Rabi model with a Kerr term: bounds on ⟨σz⟩

A doublet (σz = ±1, σ₊ = σ₋† = |↑⟩⟨↓|) couples to an untruncated oscillator a. In units of a's quantum,
H = a†a + 1.5σz + 0.02a†²a² + 0.2(a + a†)(σ₊ + σ₋).
Enclose ⟨σz⟩ in the lowest of the states that H connects to |0,↓⟩ (no quanta).

Bounds are rounded outwards (lower ones down, upper ones up), and pivots are rounded down. Widths come from the printed numbers.

aσ₊ annihilates |0,↓⟩, and a†σ₊ and a†σ₋ alternately generate |0,↓⟩, |1,↑⟩, |2,↓⟩, |3,↑⟩, |4,↓⟩, …. In this chain d(n) = ⟨n|H|n⟩ and β(n) = ⟨n−1|H|n⟩², counting sites from 0.
|2j,↓⟩: d(2j) = 2j − 1.5 + 0.02(2j)(2j−1) = 0.08j² + 1.96j − 1.5, β(2j) = 0.04(2j).
|2j+1,↑⟩: d(2j+1) = (2j+1) + 1.5 + 0.02(2j+1)(2j) = 0.08j² + 2.04j + 2.5, β(2j+1) = 0.04(2j+1).
Thus d = −1.5, 2.5, 0.54, 4.62, 2.74, 6.9, 5.1, 9.34, … and β = 0, 0.04, 0.08, 0.12, 0.16, 0.2, 0.24, 0.28, ….

The lowest state is a trial state for H + εσz, whose lowest level therefore obeys E(ε) ≤ E(0) + ε⟨σz⟩. So E(0) is needed from above, and E(±ε) from below. The state ψ = (20, −1) has Σψ² = 401 and Σdψ² = −600 + 2.5 = −597.5, and the links subtract 2(20√0.04) ≥ 8, so ⟨H⟩ ≤ (−597.5 − 8)/401 ≤ −1.5099. Its own value of σz, (−400 + 1)/401 ≈ −0.995, is no bound.

For ε = 0.05, d(2j) = 0.08j² + 1.96j − 1.55 and d(2j+1) = 0.08j² + 2.04j + 2.55. For any weight q > 0, a link can lower the energy by at most qψ(n)² + (β/q)ψ(n−1)², by a completed square. So H ≥ diag R, with R(n) = d(n) − q(n) − β(n+1)/q(n+1) and q(0) = 0. The weights q(2j) = 2j and q(2j+1) = 2j+1 give
R(2j) = 0.08j² + 1.96j − 1.55 − 2j − 0.04 = 0.08j² − 0.04j − 1.59,
R(2j+1) = 0.08j² + 2.04j + 2.55 − (2j+1) − 0.04 = 0.08j² + 0.04j + 1.51.
Beyond site 3, R(n) ≥ R(4) = −1.35 ≥ x = −1.56, so there the pivots of H − x, eliminated inwards by p(n) = d(n) − x − β(n+1)/p(n+1), are at least q(n). From q(4) = 4, rounding down:
p(3): 6.23 − 0.16/4 → 6.19
p(2): 2.05 − 0.12/6.19 → 2.0306
p(1): 4.11 − 0.08/2.0306 → 4.0706
p(0): 0.01 − 0.04/4.0706 → 0.0001
All are positive, so E(0.05) ≥ −1.56.

For ε = −0.05, d(2j) = 0.08j² + 1.96j − 1.45 and d(2j+1) = 0.08j² + 2.04j + 2.45. The same q gives R(2j) = 0.08j² − 0.04j − 1.49 and R(2j+1) = 0.08j² + 0.04j + 1.41. Beyond site 3, R(n) ≥ R(4) = −1.25 ≥ x = −1.4605, and from q(4) = 4:
p(3): 6.0305 − 0.16/4 → 5.9905
p(2): 2.0505 − 0.12/5.9905 → 2.0304
p(1): 3.9105 − 0.08/2.0304 → 3.871
p(0): 0.0105 − 0.04/3.871 → 0.0001
So E(−0.05) ≥ −1.4605.

Hence ⟨σz⟩ ≥ (−1.56 + 1.5099)/0.05 = −1.002 (which is trivial) and ⟨σz⟩ ≤ (−1.5099 + 1.4605)/0.05 = −0.988. With more digits in the energies:
last site kept | ε | lower | upper | width/range of σz
1 | ±0.1 | −0.9962 | −0.9936 | 0.0013
1 | ±0.01 | −1.005 | −0.984 | 0.011
1 | ±0.001 | −1.10 | −0.89 | 0.11
3 | ±0.1 | −0.99519 | −0.99467 | 2.6e-4
3 | ±0.01 | −0.994965 | −0.994912 | 2.7e-5
3 | ±0.001 | −0.994948 | −0.994929 | 9.5e-6
5 | ±0.1 | −0.99519 | −0.99467 | 2.6e-4
5 | ±0.01 | −0.994964 | −0.994913 | 2.6e-5
5 | ±0.001 | −0.9949413 | −0.9949360 | 2.7e-6

The curvature −E″(0) ≈ 0.0051 adds about 0.0051|ε| to the width at small ε, while errors in the energies are divided by |ε|. From the row with last site 5 and ε = ±0.001, −0.9949413 ≤ ⟨σz⟩ ≤ −0.9949360.